Bound states of a network with twelve attractive vertices and one lead

The wires are CJ, GJ, IL of length 1; BC, CE, EF, FG of length 2; AB, AD, DH, FH, FI, JK of length 3. A half-infinite lead starts at L. A continuous ψ has the energy ∫ψ′² + Σαψ(vertex)², with α = −2 at A, B, C, D, E, F, G, H, I, J, K and L. Count the levels λ = −κ² below the continuum, and bound them.

Bounds on λ and κ are rounded outwards (lower ones down, upper ones up), and for the supersolution κ coth κℓ is rounded down and κ/sinh κℓ up. Percentages and factors come from the printed bounds, and are rounded up.

For given vertex values, named after the vertices, the least energy is approached with ψ linear on the wires and nearly constant on the leads:

−4A²/3 − 7B²/6 − 4D²/3 − E² − F²/3 − G²/2 − 4H²/3 − 2I²/3 + J²/3 − 5K²/3 − L² − 2AB/3 − 2AD/3 − BC − CE − 2CJ − 2DH/3 − EF − FG − 2FH/3 − 2FI/3 − 2GJ − 2IL − 2JK/3
= −(5/3)(K + J/5)² − (L + I)² + (1/3)(I − F)² − (4/3)(A + B/4 + D/4)² − (13/12)(B + 6C/13 − D/13)² − (97/78)(D + 3C/97 + 26H/97)² − (E + C/2 + F/2)² − (1/2)(G + F + 2J)² − (362/291)(H − 3C/362 + 97F/362)² + (349/724)(C + 179F/349 − 724J/349)² + (16/349)(F + 33J)² − (248/5)J².

With nine negative squares, there are exactly nine negative levels.

Cutting every wire at its midpoint lowers all levels, and forcing ψ = 0 at a vertex's neighbours raises the lowest. Either way, each attractive vertex is left at the centre of a star, whose κ solves one equation.

vertex | cut star | pinned star
A, D, H | κ[2 tanh(3κ/2)] = 2, κ ≤ 1.082 | κ[2 coth(3κ)] = 2, κ ≥ 0.994
B | κ[tanh(κ) + tanh(3κ/2)] = 2, κ ≤ 1.142 | κ[coth(2κ) + coth(3κ)] = 2, κ ≥ 0.977
C | κ[tanh(κ/2) + 2 tanh(κ)] = 2, κ ≤ 1.005 | unbound: Σ1/ℓ = 2 ≥ 2
E | κ[2 tanh(κ)] = 2, κ ≤ 1.2 | κ[2 coth(2κ)] = 2, κ ≥ 0.957
F | κ[2 tanh(κ) + 2 tanh(3κ/2)] = 2, κ ≤ 0.714 | κ[2 coth(2κ) + 2 coth(3κ)] = 2, κ ≥ 0.323
G | κ[tanh(κ/2) + tanh(κ)] = 2, κ ≤ 1.362 | κ[coth(κ) + coth(2κ)] = 2, κ ≥ 0.742
I | κ[tanh(κ/2) + tanh(3κ/2)] = 2, κ ≤ 1.304 | κ[coth(κ) + coth(3κ)] = 2, κ ≥ 0.787
J | κ[2 tanh(κ/2) + tanh(3κ/2)] = 2, κ ≤ 1.059 | unbound: Σ1/ℓ = 7/3 ≥ 2
K | κ[tanh(3κ/2)] = 2, κ ≤ 2.01 | κ[coth(3κ)] = 2, κ ≥ 1.99
L | κ[1 + tanh(κ/2)] = 2, κ ≤ 1.279 | κ[1 + coth(κ)] = 2, κ ≥ 0.796

So −4.05 ≤ λ₁ ≤ −3.96.

For given vertex values, the least energy plus κ²∫ψ² is a quadratic form. Its matrix Q has the diagonal α + κ×(leads) + Σκ coth κℓ and the off-diagonals −κ/sinh κℓ. At κ = 2.01, (κ coth κℓ, κ/sinh κℓ) is (2.083, 0.549) for ℓ = 1; (2.011, 0.073) for ℓ = 2; (2.010, 0.010) for ℓ = 3. Rounded down and applied to (1, 1, 1, 1, 1, 1, 1, 1, 1, 1, 20, 1), Q gives

A: 2.020×1 − 0.010×(1 + 1) = 2
B: 2.021×1 − 0.010×1 − 0.073×1 = 1.938
C: 4.105×1 − 0.073×(1 + 1) − 0.549×1 = 3.41
D: 2.020×1 − 0.010×(1 + 1) = 2
E: 2.022×1 − 0.073×(1 + 1) = 1.876
F: 6.042×1 − 0.073×(1 + 1) − 0.010×(1 + 1) = 5.876
G: 2.094×1 − 0.073×1 − 0.549×1 = 1.472
H: 2.020×1 − 0.010×(1 + 1) = 2
I: 2.093×1 − 0.010×1 − 0.549×1 = 1.534
J: 4.176×1 − 0.549×(1 + 1) − 0.010×20 = 2.878
K: 0.010×20 − 0.010×1 = 0.19
L: 2.093×1 − 0.549×1 = 1.544

Such a positive vector with no negative row (a supersolution) makes Q positive semidefinite, so λ₁ ≥ −4.0401. In general Q has one negative pivot for each level below −κ². Take the pivots from A to L.

At κ = 2.001 they are 2.00, 2.00, 4.08, 2.00, 2.00, 6.00, 2.08, 2.00, 2.08, 3.93, 0.0010, 1.93, and at 2 the negative one is K's −4.5×10⁻⁷, so −4.0041 ≤ λ₁ ≤ −4.0000.
At κ = 1.279 they are 0.560, 0.569, 2.01, 0.555, 0.569, 3.08, 0.775, 0.554, 0.773, 1.19, −0.722, 0.0023, and at 1.278 the negative ones are K's −0.72 and L's −0.0017, so −1.6359 ≤ λ₂ ≤ −1.6332.
At κ = 1.121 they are 0.247, 0.246, 1.44, 0.220, 0.253, 2.31, 0.509, 0.217, 0.508, −0.0066, 0.039, −3.63, and at 1.12 the negative ones are J's −0.019, K's −0.56 and L's −0.74, so −1.2567 ≤ λ₃ ≤ −1.2544.
At κ = 1.065 they are 0.137, 0.108, 0.935, 0.034, 0.082, 1.53, 0.405, −0.293, 0.417, 0.099, −1.01, −1.25, and at 1.064 the negative ones are H's −0.76, J's −0.090, K's −0.85 and L's −1.2, so −1.1343 ≤ λ₄ ≤ −1.1320.
At κ = 1.026 they are 0.061, −0.057, 2.71, 0.118, 0.054, 0.858, 0.305, −0.119, 0.351, 0.091, −1.07, −1.85, and at 1.025 the negative ones are B's −0.064, H's −0.16, J's −0.17, K's −0.92 and L's −1.5, so −1.0527 ≤ λ₅ ≤ −1.0506.
At κ = 0.986 they are −0.017, 0.624, 1.23, −0.062, 0.048, 0.414, 0.140, −2.83, 0.295, 0.012, −1.91, −2.69, and at 0.985 the negative ones are A's −0.019, D's −0.067, G's −0.052, J's −0.041, K's −0.75 and L's −1.9, so −0.9722 ≤ λ₆ ≤ −0.9702.
At κ = 0.956 they are −0.076, 0.118, 0.577, −0.384, −0.051, 3.57, 0.263, 0.0017, 0.219, −1.10, −1.03, −3.15, and at 0.955 the negative ones are A's −0.078, D's −0.42, E's −0.053, H's −0.0041, J's −1.1, K's −1.0 and L's −2.7, so −0.9140 ≤ λ₇ ≤ −0.9120.
At κ = 0.896 they are −0.191, −0.070, 2.49, −0.073, −0.119, 2.50, 0.164, 0.011, 0.121, −3.33, −1.09, −6.08, and at 0.895 the negative ones are A's −0.19, B's −0.072, D's −0.076, E's −0.12, H's −0.0015, J's −3.2, K's −1.1 and L's −2.0, so −0.8029 ≤ λ₈ ≤ −0.8010.
At κ = 0.444 they are −0.979, −0.800, 0.557, −0.911, −1.10, 0.447, −0.743, −0.970, −0.480, 0.341, −1.68, 0.016, and at 0.443 the negative ones are A's −0.98, B's −0.80, D's −0.91, E's −1.1, G's −0.75, H's −0.97, I's −0.48, K's −1.7 and L's −0.035, so −0.19714 ≤ λ₉ ≤ −0.19624.

Against those upper bounds, κ² of the deepest cut stars overstates the binding energies by at most 1.1%, 14%, 36%, 45%, 38%, 35%, 29%, 47% and a factor of 6.0, and the supersolution, with κ set just above the numerical ground state's, overstates the first by at most 1.1%.